One electron on the bare nuclei of C₄H₈O (SMILES OCC1CC1)

The 13 nuclei of C₄H₈O are fixed by this idealized Z-matrix, in bohr and degrees:
O1
C2 O1 2.7
C3 C2 2.8 O1 109
C4 C3 2.85 C2 121 O1 −85
C5 C4 2.85 C3 60 C2 −110
H6 O1 1.85 C2 107 C3 55
H7 C2 2.05 O1 108 H6 175
H8 C2 2.05 O1 109 H6 −65
H9 C3 2.05 C2 112 O1 60
H10 C4 2.05 C3 118 C5 −110
H11 C4 2.05 C3 119 C5 105
H12 C5 2.05 C3 119 C4 −105
H13 C5 2.05 C3 118 C4 110
One nonrelativistic electron in ℝ³ has H = −½Δ − Σ Zᵢ/rᵢ in atomic units. We enclose the deepest levels of this ion, C₄H₈O³⁹⁺.

Bounds are rounded outwards (lower ones down, upper ones up). Percentages come from the printed numbers.

Near a nucleus Z, the other 12 attract by Φ + U₁ + U₂ + …, where the multipole Uₗ has the angular mean square (Mₗrˡ)²/(2l+1), so M₁ is the field. Its 1s level should be near e = −Z²/2 − Φ. Distances are shown rounded, but all sums use them unrounded.
O1: Φ = 6/2.7 + 6/4.48 + 6/6.16 + 6/7.10 + 1/1.85 + 1/3.86 + 1/3.89 + 1/5.01 + 1/7.35 + 1/6.35 + 1/7.78 + 1/8.68 ≈ 7.176, so e ≈ −39.176. The fields, 0.82 from C2, 0.30 from C3, 0.29 from H6, 0.16 from C4 and 8 more, combine to M₁ = 1.51; M₂ = 0.347 and M₃ = 0.166.
C2: Φ = 8/2.7 + 6/2.8 + 6/4.92 + 6/4.91 + 1/3.69 + 2×1/2.05 + 1/4.04 + 1/6.58 + 1/5.32 + 1/5.31 + 1/6.57 ≈ 9.721, so e ≈ −27.721. The fields, 1.1 from O1, 0.77 from C3, 0.25 from C5, 0.25 from C4 and 8 more, combine to M₁ = 1.14; M₂ = 0.326 and M₃ = 0.283.
C3: Φ = 8/4.48 + 6/2.8 + 2×6/2.85 + 1/4.69 + 1/4.01 + 1/3.99 + 1/2.05 + 2×1/4.22 + 2×1/4.24 ≈ 10.286, so e ≈ −28.286. The fields, 0.77 from C2, 0.74 from C4, 0.74 from C5, 0.40 from O1 and 8 more, combine to M₁ = 0.905; M₂ = 0.434 and M₃ = 0.233.
C4: Φ = 8/6.16 + 6/4.92 + 2×6/2.85 + 1/5.49 + 1/6.57 + 1/5.16 + 1/4.20 + 2×1/2.05 + 1/4.18 + 1/4.26 ≈ 8.947, so e ≈ −26.947. The fields, 0.74 from C3, 0.74 from C5, 0.25 from C2, 0.24 from H10 and 8 more, combine to M₁ = 1.48; M₂ = 0.326 and M₃ = 0.193.
C5: Φ = 8/7.10 + 6/4.91 + 2×6/2.85 + 1/7.14 + 1/5.80 + 1/5.17 + 1/4.19 + 1/4.26 + 1/4.18 + 2×1/2.05 ≈ 8.754, so e ≈ −26.754. The fields, 0.74 from C3, 0.74 from C4, 0.25 from C2, 0.24 from H12 and 8 more, combine to M₁ = 1.52; M₂ = 0.350 and M₃ = 0.193.

Cutting space into disjoint balls and their exterior, with Neumann conditions, lowers every level. For a nucleus alone in a ball of radius d, the slopes of hydrogen's regular s and p solutions at Zd give floors, in units of Z²: O (d = 1.1) has its first two levels above −0.501×64 and −0.151×64; C (d = 0.9) has its first two levels above −0.504×36 and −0.183×36; H (d = 0.6) has no level under −2.557. In C3's ball the others attract by at most Σ Z/(distance − 0.9) ≈ 8/3.58 + 6/1.9 + 2×6/1.95 + 1/3.79 + 1/3.11 + 1/3.09 + 1/1.15 + 2×1/3.32 + 2×1/3.34, which rounds up to 14.6. The exterior's potential is harmonic, so it is lowest on some ball's surface. For each ball, here are that attraction, the floors under its first two levels, and the floor under the potential on its surface.
ball | others | first | second | surface
O1 | 10.7 | −42.8 | −20.4 | −18.0
C2 | 13.9 | −32.1 | −20.5 | −20.6
C3 | 14.6 | −32.8 | −21.2 | −21.3
C4 | 12.5 | −30.7 | −19.1 | −19.2
C5 | 12.2 | −30.4 | −18.8 | −18.9
H6 (the worst H) | 13.3 | −15.9 | – | −15.0
So at most 5 levels lie under ρ = −21.3, set by C3's surface, and the ground energy is at least −42.8, against −800 for the united atom.

With that count, Temple's lower bound lies about σ²/(−21.3 − e) under the energy of a trial function with variance σ². A plain 1s has σ² ≈ M₁²/Z² + 9M₂²/2Z⁴ + 45M₃²/Z⁶. The factor 1 + Σ Uₗ(1/(lZ²) + r/((l+1)Z)), over l ≤ L, cancels those multipoles and gains about 9M₁²/4Z⁴ + 15M₂²/2Z⁶ + 525M₃²/8Z⁸.
O1: σ² ≈ 1.51²/64 + 0.347²/910 + 0.166²/5825 ≈ 0.036, and with every remainder bounded it is at most 0.036, costing 0.036/17.9 = 0.0020. Polarizing gains 0.0013 + 3.4×10⁻⁶ + 1.1×10⁻⁷, and leaves σ² ≤ 0.00019, 1.9×10⁻⁵, 1.3×10⁻⁵ for L = 1, 2, 3.
C2: σ² ≈ 1.14²/36 + 0.326²/288 + 0.283²/1037 ≈ 0.037, and with every remainder bounded it is at most 0.038, costing 0.038/6.42 = 0.0059. Polarizing gains 0.0023 + 1.7×10⁻⁵ + 3.1×10⁻⁶, and leaves σ² ≤ 0.00054, 0.00016, 6.0×10⁻⁵ for L = 1, 2, 3.
C3: σ² ≈ 0.905²/36 + 0.434²/288 + 0.233²/1037 ≈ 0.023, and with every remainder bounded it is at most 0.024, costing 0.024/6.99 = 0.0034. Polarizing gains 0.0014 + 3.0×10⁻⁵ + 2.1×10⁻⁶, and leaves σ² ≤ 0.00074, 9.2×10⁻⁵, 2.4×10⁻⁵ for L = 1, 2, 3.
C4: σ² ≈ 1.48²/36 + 0.326²/288 + 0.193²/1037 ≈ 0.061, and with every remainder bounded it is at most 0.062, costing 0.062/5.65 = 0.011. Polarizing gains 0.0038 + 1.7×10⁻⁵ + 1.5×10⁻⁶, and leaves σ² ≤ 0.00083, 0.00019, 0.00014 for L = 1, 2, 3.
C5: σ² ≈ 1.52²/36 + 0.350²/288 + 0.193²/1037 ≈ 0.065, and with every remainder bounded it is at most 0.066, costing 0.066/5.45 = 0.012. Polarizing gains 0.0040 + 2.0×10⁻⁵ + 1.5×10⁻⁶, and leaves σ² ≤ 0.00094, 0.00020, 0.00016 for L = 1, 2, 3.

Lehmann's method treats the 5 functions together: if (H−λ)(H−ρ) is negative on the span of m of them, m levels lie between λ and ρ. Terms between sites are bounded by Cauchy–Schwarz. This and Ritz's upper bounds take 0.7 s of interval arithmetic. The table has each level's enclosure without polarization, its widths before rounding as L grows, and the best enclosure.
level | near | L=0 | widths at L=1, 2, 3 | best | width/Φ
1 | O1 | [−39.1785, −39.1764] | 1×10⁻⁵, 1×10⁻⁶, 6×10⁻⁷ | [−39.1777184, −39.1777177] | 1×10⁻⁵%
2 | C3 | [−28.2897, −28.2862] | 0.0001, 1×10⁻⁵, 4×10⁻⁶ | [−28.287698, −28.287693] | 5×10⁻⁵%
3 | C2 | [−27.7272, −27.7214] | 8×10⁻⁵, 2×10⁻⁵, 9×10⁻⁶ | [−27.723700, −27.723690] | 0.0001%
4 | C4 | [−26.958, −26.946] | 0.0001, 3×10⁻⁵, 2×10⁻⁵ | [−26.95038, −26.95035] | 0.0003%
5 | C5 | [−26.766, −26.753] | 0.0002, 4×10⁻⁵, 3×10⁻⁵ | [−26.75795, −26.75791] | 0.0005%

The C levels spread over at least 1.52, from C3 up to C5. To more digits C5's e is in [−26.7538571, −26.7538570], so level 5 lies between 0.00405 and 0.00410 below it. The balls' −42.8 was 9.2% too low.